Ground state of 4 logarithmic charges on the interval (−1, 2) beside 3 fixed charges

4 classical unit charges move on the interval (−1, 2), with the pair energy −ln|x − x′|. Each also has the energy U(x) = −2 ln|x + 1| − 2 ln|x| − (3/2) ln|x − 2|, from a charge 2 fixed at −1, a charge 2 fixed at 0 and a charge 3/2 fixed at 2. Find the lowest energy E₀, and how many charges lie on each side of 0.

Bounds, including the cost of any other n, are rounded outwards (lower ones down, upper ones up). Gaps come from the printed bounds.

With the order fixed, and the number n of charges left of 0, every term is convex, so the energy lies above its tangent plane and a stationary point is that sector's minimum. Following Stieltjes, let y = Π(x − x_i). The force on x_i from the other mobile charges is y″/(2y′), and must equal U′ = −2/(x + 1) − 2/x − (3/2)/(x − 2). So (x³ − x² − 2x)y″ + (11x² − 9x − 8)y′ vanishes at all 4 zeros of y, and is a multiple of y. The leading power fixes the factor as 56x + λ, with λ still free.

Moving 56xy to the left leaves a tridiagonal eigenvalue problem for λ:
1 ↦ −56x
x ↦ −45x² − 9x − 8
x² ↦ −32x³ − 20x² − 20x
x³ ↦ −17x⁴ − 33x³ − 36x²
x⁴ ↦ −48x⁴ − 56x³
The leading minors of λ minus this matrix, by the three-term recursion, are
λ
λ² + 9λ − 448
λ³ + 29λ² − 1168λ − 8960
λ⁴ + 62λ³ − 1363λ² − 57872λ + 220416
λ⁵ + 110λ⁴ + 661λ³ − 150904λ² − 1445504λ + 19109888

The last has 5 real roots. Each gives a y with a different n, as isolating its zeros in interval arithmetic shows, so every sector is covered. Σx and E use the unrounded zeros.
λ | Σx | zeros | n | E, at least
−83.127 | −2.066 | −0.832, −0.633, −0.408, −0.194 | 4 | 14.6755
−48.685 | −0.04 | −0.79, −0.544, −0.276, 1.57 | 3 | 5.0686
−18.781 | 1.719 | −0.729, −0.413, 1.175, 1.686 | 2 | −0.5273
7.626 | 3.272 | −0.628, 0.815, 1.341, 1.744 | 1 | −2.611668
32.967 | 4.763 | 0.534, 1.006, 1.441, 1.782 | 0 | −1.3414
Each sector attains its E, so −2.611668 ≤ E₀ ≤ −2.611667, with n = 1. Any other n costs at least 1.2 more. For n = 1, y ≈ x⁴ − 3.272x³ + 2.404x² + 1.142x − 1.198.

Cluster bounds, for comparison. Averaging over all subsets of m charges, E is 12/(m(m − 1)) times the mean energy of a subset in the weaker field tU, with t = (m − 1)/3. The same equation gives a subset's minimum. The last column is the gap per pair, relative to the unit coupling.
m | t | best positions | minimum | factor | lower bound | gap
2 | 1/3 | −0.615, 1.563 | −0.80989 | 6 | −4.860 | 37%
3 | 2/3 | −0.625, 1.032, 1.691 | −1.75919 | 2 | −3.519 | 15%